Building Bazley's bound for ¹A₁′, ³E′ and ¹E′ in He₃⁴⁺ (equilateral triangle, R = 1.25 bohr)

Two electrons move in the continuum around fixed nuclei: He(1), He(2) and He(3) form an equilateral triangle of side R, where R = 1.25. In atomic units Ĥ = h₁ + h₂ + 1/r₁₂, with h = −∇²/2 − 2/r_He(1) − 2/r_He(2) − 2/r_He(3). Energies omit the nuclear repulsion, 3·4/1.25 = 9.6. The point group is D3h, with He(1) at (0.72, 0, 0), He(2) at (−0.36, 0.63, 0) and He(3) at (−0.36, −0.63, 0). In each of the sectors ¹A₁′ (totally symmetric), ³E′ (transforming like x) and ¹E′, the levels are E₀ ≤ E₁ ≤ …, with each multiplet counted once. Which configurations carry the lower bound on E₀?

Bounds are rounded outwards (lower ones down, upper ones up). Gaps and percentages come from the printed numbers.

The states of h below −0.88 are counted by the eigenvalues above 1 of its Birman–Schwinger kernel. Expanding that in 1950 Sturmians, with a bound on the rest, shows that eigenvalue number 30 is at most 0.959, so there are only 29: 6×a₁′ + 6×e′ + 4×a₂″ + 3×e″ + a₂′. Gaussian orbitals |i⟩ approximate those, and 2×a₁′ + 2×e′ + e″ + a₂″ more, marked °, allow for correlation. Bounds on their residuals prove h ≥ Σ eᵢ|i⟩⟨i| − 0.88(1 − P), where P projects on all 38. These are the main ones used below, with their radius about the centre of charge and their e:

orbital | √⟨r²⟩ | e
1a₁′ | 0.839 | −5.967
1e′ | 1.07 | −4.288
2a₁′ | 1.96 | −2.428
2e′ | 1.8 | −2.170
3a₁′ | 2.0 | −1.875
3e′ | 2.5 | −1.805
4a₁′ | 3.6 | −1.309
6e′ | 4.5 | −1.030
7a₁′° | 2.4 | −0.664
7e′° | 2.3 | −0.460
8e′° | 2.4 | −0.202

Without repulsion a configuration has its bare energy, the sum of its e. A state with an electron outside P is only known to lie above −5.967 − 0.88 = −6.847, a ceiling on every bound from these orbitals. Bazley's projection restores part of the repulsion: by Cauchy–Schwarz, 1/r₁₂ is at least the operator that is (Q r₁₂ Q)⁻¹ on a set Q of configurations and 0 elsewhere, so that replacement lowers every level. A bound is set either by an eigenvalue of the matrix inside Q or by something left outside. Q starts from the lowest configuration. Each later step adds the lowest one outside if that holds the bound down, and otherwise the one that gains most at that step. The first few give a certificate: with their bare energies D on a diagonal and a rounded matrix M ≥ Q r₁₂ Q, completing squares in D + M⁻¹ − x leaves as many negative ones as there are eigenvalues below x. That is done with the exact M⁻¹ and shown rounded, without terms under 0.0005, and rounding M and x can leave it a little below the table's row for the same configurations. The conclusions use each table's last row, and not these short certificates.

¹A₁′ has 8·9/2 (a₁′⊗a₁′) + 8·9/2 (e′⊗e′) + 5·6/2 (a₂″⊗a₂″) + 4·5/2 (e″⊗e″) + 1·2/2 (a₂′⊗a₂′) = 98 configurations. From above, 128 correlated Gaussians give −10.8298, which leaves 1.1042 to recover from bare (1a₁′)².

added to Q | its bare energy | bound set by | E₀ ≥ | recovered
(1a₁′)² | −5.967 − 5.967 = −11.934 | Q's matrix | −11.016 | 83.1%
(1e′)² | −4.288 − 4.288 = −8.576 | Q's matrix | −10.968 | 87.5%
1a₁′ 2a₁′ | −5.967 − 2.428 = −8.395 | Q's matrix | −10.945 | 89.6%
1a₁′ 7a₁′° | −5.967 − 0.664 = −6.631 | Q's matrix | −10.935 | 90.5%
1a₁′ 4a₁′ | −5.967 − 1.309 = −7.276 | Q's matrix | −10.922 | 91.7%
1e′ 3e′ | −4.288 − 1.805 = −6.093 | Q's matrix | −10.917 | 92.1%
1e′ 8e′° | −4.288 − 0.202 = −4.490 | Q's matrix | −10.911 | 92.6%
all 98 |  | Q's matrix | −10.873 | 96.1%

For the first three, with x = −10.948:

rows of M | rows of M⁻¹, to four decimals | diagonal of D + M⁻¹ − x
1.090  −0.300  −0.270 | 1.0074  0.2215  0.1173 | 0.0214
−0.300  1.264  0.190 | 0.2215  0.8515  −0.0520 | 3.2235
−0.270  0.190  1.960 | 0.1173  −0.0520  0.5314 | 3.0844

The quadratic form is about 3.224(v₂ + 0.069v₁ − 0.016v₃)² + 3.084(v₃ + 0.039v₁)² + 0.0015v₁². Outside Q nothing is below 1a₁′ 3a₁′ at −7.842, so E₀ ≥ −10.948, against the table's −10.945.

³E′ has 8·8 (a₁′⊗e′) + 8·7/2 (e′⊗e′) + 8·1 (e′⊗a₂′) + 5·4 (a₂″⊗e″) + 4·3/2 (e″⊗e″) = 126 configurations. From above, 256 correlated Gaussians give −9.4977, which leaves 0.7573 to recover from bare 1a₁′ 1e′.

added to Q | its bare energy | bound set by | E₀ ≥ | recovered
1a₁′ 1e′ | −5.967 − 4.288 = −10.255 | Q's matrix | −9.574 | 89.9%
1e′ 2a₁′ | −4.288 − 2.428 = −6.716 | Q's matrix | −9.561 | 91.6%
1a₁′ 3e′ | −5.967 − 1.805 = −7.772 | Q's matrix | −9.556 | 92.3%
1e′ 2e′ | −4.288 − 2.170 = −6.458 | Q's matrix | −9.551 | 93.0%
1e′ 7a₁′° | −4.288 − 0.664 = −4.952 | Q's matrix | −9.546 | 93.6%
1e′ 4a₁′ | −4.288 − 1.309 = −5.597 | Q's matrix | −9.539 | 94.5%
1a₁′ 8e′° | −5.967 − 0.202 = −6.169 | Q's matrix | −9.536 | 94.9%
all 126 |  | Q's matrix | −9.511 | 98.2%

For the first three, with x = −9.556:

rows of M | rows of M⁻¹, to four decimals | diagonal of D + M⁻¹ − x
1.467  −0.261  0.200 | 0.7030  0.0811  −0.0504 | 0.0040
−0.261  2.138  −0.201 | 0.0811  0.4807  0.0326 | 3.3207
0.200  −0.201  2.466 | −0.0504  0.0326  0.4123 | 2.1963

The quadratic form is about 3.321(v₂ + 0.024v₁ + 0.010v₃)² + 2.196(v₃ − 0.023v₁)² + 0.0008v₁². Outside Q nothing is below 1a₁′ 2e′ at −8.137, so E₀ ≥ −9.556.

¹E′ has 8·8 (a₁′⊗e′) + 8·9/2 (e′⊗e′) + 8·1 (e′⊗a₂′) + 5·4 (a₂″⊗e″) + 4·5/2 (e″⊗e″) = 138 configurations. From above, 256 correlated Gaussians give −9.0965, which leaves 1.1585 to recover from bare 1a₁′ 1e′.

added to Q | its bare energy | bound set by | E₀ ≥ | recovered
1a₁′ 1e′ | −5.967 − 4.288 = −10.255 | Q's matrix | −9.296 | 82.8%
1a₁′ 3e′ | −5.967 − 1.805 = −7.772 | Q's matrix | −9.276 | 84.5%
1a₁′ 8e′° | −5.967 − 0.202 = −6.169 | Q's matrix | −9.261 | 85.8%
(1e′)² | −4.288 − 4.288 = −8.576 | Q's matrix | −9.247 | 87.0%
1e′ 2e′ | −4.288 − 2.170 = −6.458 | Q's matrix | −9.232 | 88.3%
1a₁′ 6e′ | −5.967 − 1.030 = −6.997 | Q's matrix | −9.219 | 89.4%
1e′ 7e′° | −4.288 − 0.460 = −4.748 | Q's matrix | −9.211 | 90.1%
all 138 |  | Q's matrix | −9.160 | 94.5%

For the first three, with x = −9.263:

rows of M | rows of M⁻¹, to four decimals | diagonal of D + M⁻¹ − x
1.043  −0.253  −0.162 | 1.0033  0.1184  0.1016 | 0.0113
−0.253  2.452  −0.359 | 0.1184  0.4327  0.0865 | 1.9237
−0.162  −0.359  2.018 | 0.1016  0.0865  0.5191 | 3.6131

The quadratic form is about 3.613(v₃ + 0.028v₁ + 0.024v₂)² + 1.922(v₂ + 0.060v₁)² + 0.0014v₁². Outside Q nothing is below (1e′)² at −8.576, so E₀ ≥ −9.263, against the table's −9.261.

Taking out of the full Q every configuration with an orbital of one symmetry lowers the bounds by:

orbitals | ¹A₁′ | ³E′ | ¹E′
a₁′ | 1.061 (to bare (1a₁′)²) | 0.744 (to bare 1a₁′ 1e′) | 1.095 (to bare 1a₁′ 1e′)
e′ | 0.069 | 0.744 (to bare 1a₁′ 1e′) | 1.095 (to bare 1a₁′ 1e′)
a₂″ | 0.014 | 0.003 | 0.011
e″ | 0.003 | 0.003 | 0.012
a₂′ | under 0.001 | under 0.001 | under 0.001

The full bounds took 17 s. In the vector that attains each (uncertified), the slack comes from the projected repulsion and from replacing h by e. Those two parts reach from the unrounded bound up to that vector's own true energy, and so need not add up to the gap to the Gaussians' upper bound. That gap is also given relative to the ionization energy (the ion's ground energy, from a separate trial function, less this level's upper bound: −5.965 + 10.829 = 4.864 for ¹A₁′, −5.965 + 9.497 = 3.532 for ³E′, −5.965 + 9.096 = 3.131 for ¹E′).

sector | leading weights | true − projected repulsion | ⟨h₁ + h₂⟩ − bare | gap
¹A₁′ | (1a₁′)² 0.986, (1e′)² 0.0075, 1a₁′ 2a₁′ 0.0039 | 1.0537 − 1.0090 = 0.0447 | 0.0044 | 0.0432 (0.89%)
³E′ | 1a₁′ 1e′ 0.995, 1a₁′ 3e′ 0.0011, 1e′ 2a₁′ 0.0011 | 0.7388 − 0.7295 = 0.0093 | 0.0041 | 0.0133 (0.38%)
¹E′ | 1a₁′ 1e′ 0.967, (1e′)² 0.018, 1a₁′ 3e′ 0.0073 | 1.0854 − 1.0176 = 0.0678 | 0.0070 | 0.0635 (2.0%)